Is there a complete gap above band 1 of a tetragonal lattice with space group P4/mmm?

An atom in the infinite continuum has H = −∇² + V with

V = 0.5 (cos x + cos y) − 0.5 (cos x cos z + cos y cos z).

The coordinates are the phases bᵢ·r of the cell's reciprocal basis, so ∇² = ∂x² + ∂y² + 1.5∂z², with energies in units of ħ²b₁²/2m. Reciprocal vectors G = (h, j, l) have integer entries, and |G|² = h² + j² + 1.5l². Bound Δ = min E₂(k) − max E₁(k), over the whole Brillouin zone of the primitive cell.

Bounds are rounded outwards (lower ones down, upper ones up), and squared distances are rounded up. Percentages and bounds on Δ come from the printed numbers, unless marked “before rounding” or “by slope”.

Term by term, V ≥ v = −(0.5×2 + 0.5×2) = −2.

Symmetry and time reversal leave 1/16 of the zone, a polyhedron with corners Γ = (0, 0, 0), X = (1/2, 0, 0), Z = (0, 0, 1/2), M = (1/2, 1/2, 0), R = (1/2, 0, 1/2) and A = (1/2, 1/2, 1/2), where |k|² ≤ 7/8. Plane waves up to a cutoff give upper bounds. On the rest H(k) ≥ d(G) = (|G| − |k|max)² − 2. If every d exceeds 0.9, subtracting Σ V|G⟩⟨G|V/(d − 0.9) over them (Schur) gives a lower matrix, whose levels below 0.9 are lower bounds at every k. Where a coarse search puts the edges, the two matrices give:

G² up to | waves | least d | E₁ at A | E₂ at Z
4 | 31 | (√5 − 0.935)² − 2 ≈ −0.3 | ≤ 0.038, no lower bound | ≤ 0.305, no lower bound
7 | 73 | (√8 − 0.935)² − 2 ≈ 1.6 | [−0.066, −0.016] | [0.2862, 0.2948]
11.5 | 153 | (√13 − 0.935)² − 2 ≈ 5.1 | [−0.02574, −0.02543] | [0.293595, 0.293678]

With 153 waves, the symmetry points and corners show that Δ ≤ 0.294 + 0.026 = 0.32:

k | levels for V = 0 | E₁ | E₂
Γ | 0, 1 (×4) | [−0.319, −0.318] | [0.782, 0.784]
X | 1/4 (×2) | [−0.250, −0.249] | [0.322, 0.323]
Z | 3/8 (×2) | [−0.122, −0.121] | [0.293, 0.294]
M | 1/2 (×4) | [−0.183, −0.182] | [0.413, 0.414]
R | 5/8 (×4) | [−0.074, −0.073] | [0.436, 0.437]
A | 7/8 (×8) | [−0.026, −0.025] | [0.575, 0.576]

In between, use that H(k) − |k|² is affine in k. Cut the domain into eight cells and freeze the lowest state of each centre. Its energy is at least E₁ and convex in k, so the corners prove E₁ ≤ 0.145:

corners (worst 6 cells) | top Ritz value there
(1/4, 1/4, 1/4), Z, R, A | −0.092, −0.001, 0.014, 0.145
Γ, Z, R, (1/4, 1/4, 1/4) | −0.228, −0.016, 0.128, −0.160
(1/4, 1/4, 1/4), (1/2, 1/4, 1/4), M, A | −0.117, −0.126, −0.113, 0.127
Γ, X, R, (1/4, 1/4, 1/4) | −0.225, −0.183, 0.123, −0.160
(1/4, 1/4, 1/4), (1/2, 1/4, 1/4), R, A | −0.107, −0.118, 0.026, 0.110
(1/4, 1/4, 1/4), X, R, (1/2, 1/4, 1/4) | −0.127, −0.198, 0.057, −0.134

For E₂, cut the domain afresh, and in each cell add to the lower matrix a large multiple of the projector on the centre's lowest state. That has rank one, so the least eigenvalue μ is still at most E₂. For any point c, μ − |k − c|² is concave in k, so its least value at the corners bounds the whole cell. With rounded entries this gives E₂ ≥ 0.201, as the worst cell keeps the better bound that the same test gave on a larger cell, from which it was cut:

corners (worst 6 cells) | μ there | c | squared distance to c | least difference | bound kept from a larger cell
Γ, Z, (1/4, 0, 1/4), (1/4, 1/4, 1/4) | 0.779, 0.192, 0.522, 0.527 | Z | 0.375, 0, 0.157, 0.219 | 0.192 | 0.203 on Γ, Z, R, A
(1/4, 1/4, 1/4), X, M, A | 0.518, 0.315, 0.361, 0.412 | (0.5, 0.21, 0.21) | 0.067, 0.111, 0.151, 0.211 | 0.201 | –
(1/4, 1/4, 1/4), X, R, A | 0.517, 0.316, 0.355, 0.450 | (0.5, 0.15, 0.22) | 0.074, 0.096, 0.141, 0.241 | 0.209 | –
(1/4, 0, 1/4), X, R, (1/4, 1/4, 1/4) | 0.514, 0.298, 0.320, 0.545 | (0.5, 0, 0.24) | 0.063, 0.087, 0.102, 0.126 | 0.211 | –
Γ, X, M, (1/4, 1/4, 1/4) | 0.726, 0.273, 0.280, 0.542 | (0.5, 0.24, 0) | 0.308, 0.058, 0.068, 0.157 | 0.212 | –
(1/4, 0, 1/4), Z, R, (1/4, 1/4, 1/4) | 0.519, 0.247, 0.373, 0.544 | (0.12, 0, 0.5) | 0.111, 0.015, 0.145, 0.174 | 0.228 | –

Conversely, E₁ ≥ −0.02574 at A and E₂ ≤ 0.293678 at Z, so Δ ≤ 0.319418. The slack is the distance to that, as a share of its size. Now bisect the worst cell repeatedly, each half keeping its parent's bound if that is better. Here the corner values and distances aren't rounded. For comparison, the last column uses only that √(E + 2) has slope at most 1 in k, with at least as many cells.

cells | max E₁ ≤ | min E₂ ≥ | Δ ≥ | slack | time | Δ ≥, by slope
3 + 3 | 0.262 | 0.176 | −0.086 | 127% | 62 ms | −2.585
8 + 8 | 0.145 | 0.203 | 0.058 | 82% | 0.3 s | −1.844
40 + 40 | 0.001 | 0.286 | 0.285 | 11% | 1.1 s | −0.851
200 + 200 | −0.02542 | 0.29359 | 0.31901 | 0.13% | 6.3 s | −0.241

So 0.31901 ≤ Δ ≤ 0.319418, and the gap is complete. Before rounding, the cutoff's uncertainty in the two levels behind the upper bound makes up nearly all of this interval. Discarding the cells whose bounds rule them out puts the maximum within 0.13 of A and the minimum within 0.032 of Z, up to symmetry, so the gap is indirect.

The same proof at other depths gives:

V scaled by | max E₁ | min E₂ | Δ
0.25 | [0.677, 0.678] | [0.299, 0.300] | [−0.379, −0.377]
0.5 | [0.457, 0.463] | [0.326, 0.328] | [−0.137, −0.129]
0.75 | [0.225, 0.226] | [0.330, 0.331] | [0.104, 0.106]
1 | [−0.02574, −0.02542] | [0.29359, 0.293678] | [0.31901, 0.319418]

The gap opens between 0.5 and 0.75 times this depth.